Two strictly correlated electrons in a Gaussian cloud with a power-law core

In continuous three-dimensional space, two electrons have a density ρ that is the sum of a part ∝ (1 + r²/4)⁻⁴, holding 0.5, and a part ∝ exp(−r²/9), holding 1.5. Pairs at distance d repel with w = 1/d. V is the least mean repulsion of any plan, a joint distribution of the two positions with density ρ.

Bounds on the repulsion are rounded outwards (lower ones down, upper ones up). Gaps come from the printed numbers.

The distance is at most r₁ + r₂, with equality on opposite sides of the centre. Its mean is therefore at most ∫rρ ≈ 0.5·1.698 + 1.5·3.385 ≈ 5.927, and as w is falling and convex, V ≥ w(∫rρ) ≥ 0.168. Placing the second electron at −r₁ gives V ≤ ∫ρ/(4r) ≤ 0.248. Convexity also makes it best to match small radii with large ones, since swapping partners brings two distances closer together whenever one pair has both larger radii. With N(r) the mean number within r, the optimal plan has N(r₁) = t and N(r₂) = 2 − t, for t uniform in (0, 1). The two radii meet at r = 2.80.

To bound its energy, cut t into K equal slices. Since w is convex, a pair's mean repulsion in a slice is at least w at its mean distance (Jensen), and at most the chord of w there, drawn across all distances that the positions' ranges allow (w at the least, if they are unbounded). For K = 5, with the chords from unrounded radii:
t | inner radius | outer radius | mean distance | repulsion ≥ | ≤
0 to 0.2 | 0 to 1.09 | 5.05 to ∞ | 0.7720 + 5.936 | 0.1490 | 0.1981
0.2 to 0.4 | 1.09 to 1.55 | 4.26 to 5.05 | 1.33 + 4.62 | 0.1680 | 0.1700
0.4 to 0.6 | 1.55 to 1.97 | 3.70 to 4.26 | 1.761 + 3.970 | 0.1744 | 0.1758
0.6 to 0.8 | 1.97 to 2.39 | 3.23 to 3.70 | 2.18 + 3.46 | 0.1773 | 0.1785
0.8 to 1 | 2.39 to 2.80 | 2.80 to 3.23 | 2.592 + 3.014 | 0.1783 | 0.1795

Averaging over the slices, with the last upper bound standing for V in gap/V:
K | V ≥ | V ≤ | gap/V | time
1 | 0.168 | 0.358 | 112% | <0.01 s
2 | 0.169 | 0.219 | 29% | 0.01 s
5 | 0.16940 | 0.18038 | 6.5% | 0.01 s
20 | 0.16964 | 0.17104 | 0.82% | 0.05 s
100 | 0.169678 | 0.169846 | 0.099% | 0.2 s
500 | 0.1696857 | 0.1697149 | 0.017% | 0.9 s

The dual certificate is the Kantorovich potential u, with u′(r) = w′(r + f), where f is the partner's radius, and u(∞) = 0. Then u(r₁) + u(r₂) − w(d) is greatest on the plan, where it equals 0.323, so V = ∫ρu − 0.323. Uncertified values:
r | N(r) | f | w(r + f) | u(r) | u(f)
0.35 | 0.010 | 7.48 | 0.128 | 0.319 | 0.132
0.62 | 0.050 | 6.30 | 0.145 | 0.314 | 0.153
0.96 | 0.150 | 5.34 | 0.159 | 0.306 | 0.175
1.3 | 0.288 | 4.66 | 0.168 | 0.297 | 0.194
1.7 | 0.471 | 4.05 | 0.174 | 0.285 | 0.212
2 | 0.614 | 3.67 | 0.176 | 0.276 | 0.223
2.3 | 0.759 | 3.32 | 0.178 | 0.267 | 0.234
2.6 | 0.904 | 3.004 | 0.178 | 0.257 | 0.244
2.9 | 1.047 | 2.70 | 0.179 | 0.247 | 0.254
3.5 | 1.318 | 2.14 | 0.177 | 0.228 | 0.272
4.3 | 1.612 | 1.52 | 0.172 | 0.204 | 0.291
5.3 | 1.844 | 0.976 | 0.159 | 0.176 | 0.306